Quantum Max Cut on a graph with 6 vertices and 7 edges

On 6 qubits, hᵢⱼ = (1 − SWAPᵢⱼ)/2 projects on a singlet. Bound the top eigenvalue λ of Σ hᵢⱼ over the 7 edges 1–2, 2–3, 2–4, 2–5, 3–4, 4–5, 4–6.

Bounds are rounded outwards (lower ones down, upper ones up). Percentages come from the printed bounds, and the share of λ that the matching achieves is rounded down.

Any state's score bounds λ from below. A maximum cut, {1,3,5,6} | {2,4}, misses 2–4, and scores 6/2 as a product state. Singlets on the matching 2–5, 4–6 leave 1/4 on the other edges, and score 2 + 5/4 = 3.25.

From above, a star of d edges has Σh ≤ (d+1)/2, so the positive parts of 2⟨h⟩ − 1 form a fractional matching. Its dual, yᵢ + yⱼ ≥ 1 with y = 1 on {2,4} (0 elsewhere), gives λ ≤ (7 + 2)/2 = 4.5.

Squares of Hermitian operators are nonnegative, and expand by h² = h and {hᵢⱼ, hᵢₖ} = (hᵢⱼ + hᵢₖ − hⱼₖ)/2. Images are under the 4 symmetries generated by (3 5) and (1 6)(2 4).
  (4 − 2(h₁₂ + h₂₃ + h₂₅) − h₂₄)² = 16 − 7(h₁₂ + h₂₃ + h₂₅) − 4h₂₄ − 2(h₁₃ + h₁₅ + h₃₅) − (h₁₄ + h₃₄ + h₄₅), weight 2, 2 images
  (9 − 5h₁₂ − 4(h₂₃ + h₂₅) − 2h₂₄)² = 81 − 40h₁₂ − 34(h₂₃ + h₂₅) − 19h₂₄ − 10(h₁₃ + h₁₅) − 5h₁₄ − 4(h₃₄ + h₄₅) − 8h₃₅, weight 1, 2 images
The weighted sum is ≥ 0, with constant 2×2×16 + 2×81 = 226. Dropping non-edges, each coefficient of −h should reach 54:
  1–2, 4–6: 2×7 + 40 = 54
  2–3, 2–5, 3–4, 4–5: 2×7 + 2×1 + 34 + 4 = 54
  2–4: 2×2×4 + 2×19 = 54
So λ ≤ 226/54 < 4.1852.

Diagonalization certifies 4.03884 ≤ λ ≤ 4.03885. Measured from the lower end, the stars are 11% off and these squares 3.6%. At level k of a hierarchy, a semidefinite program finds the best sum of squares of degree-k polynomials in Paulis or swaps:
  Pauli level 1 (7 moments): λ ≤ 5.5001, 36% off
  swap level 1 (24 moments): λ ≤ 4.0499, 0.27% off
  Pauli level 2 (24 moments): λ ≤ 4.0423, 0.086% off
  swap level 2 (31 moments, 0.1 s): λ ≤ 4.03885, <0.001% off

Uncertified ⟨h⟩ at swap level 1 (in brackets, the top eigenstate), for one edge of each symmetry class: 0.75 (0.76) on 1–2, 0.60 (0.60) on 2–3, 0.15 (0.14) on 2–4.

Total spin 3 scores 0. For each lower total spin S, the top eigenvalue, and its bound from swap level 1 with ⟨hS²⟩ = S(S+1)⟨h⟩ imposed:
  S = 2, irrep [5,1], dimension 6 − 1 = 5: x/2 ≈ 2.618, where x² − 6x + 4 = 0; bound 2.619
  S = 1, irrep [4,2], dimension 15 − 6 = 9: x/2 ≈ 4.039, where x⁴ − 20x³ + 140x² − 400x + 380 = 0; bound 4.042
  S = 0, irrep [3,3], dimension 20 − 15 = 5: x/2 ≈ 3.707, where x² − 12x + 34 = 0; bound 3.708
Only S = 1 has a bound reaching λ.

By the printed squares alone, the matching achieves 3.25/4.1852 ≥ 77.6% of λ.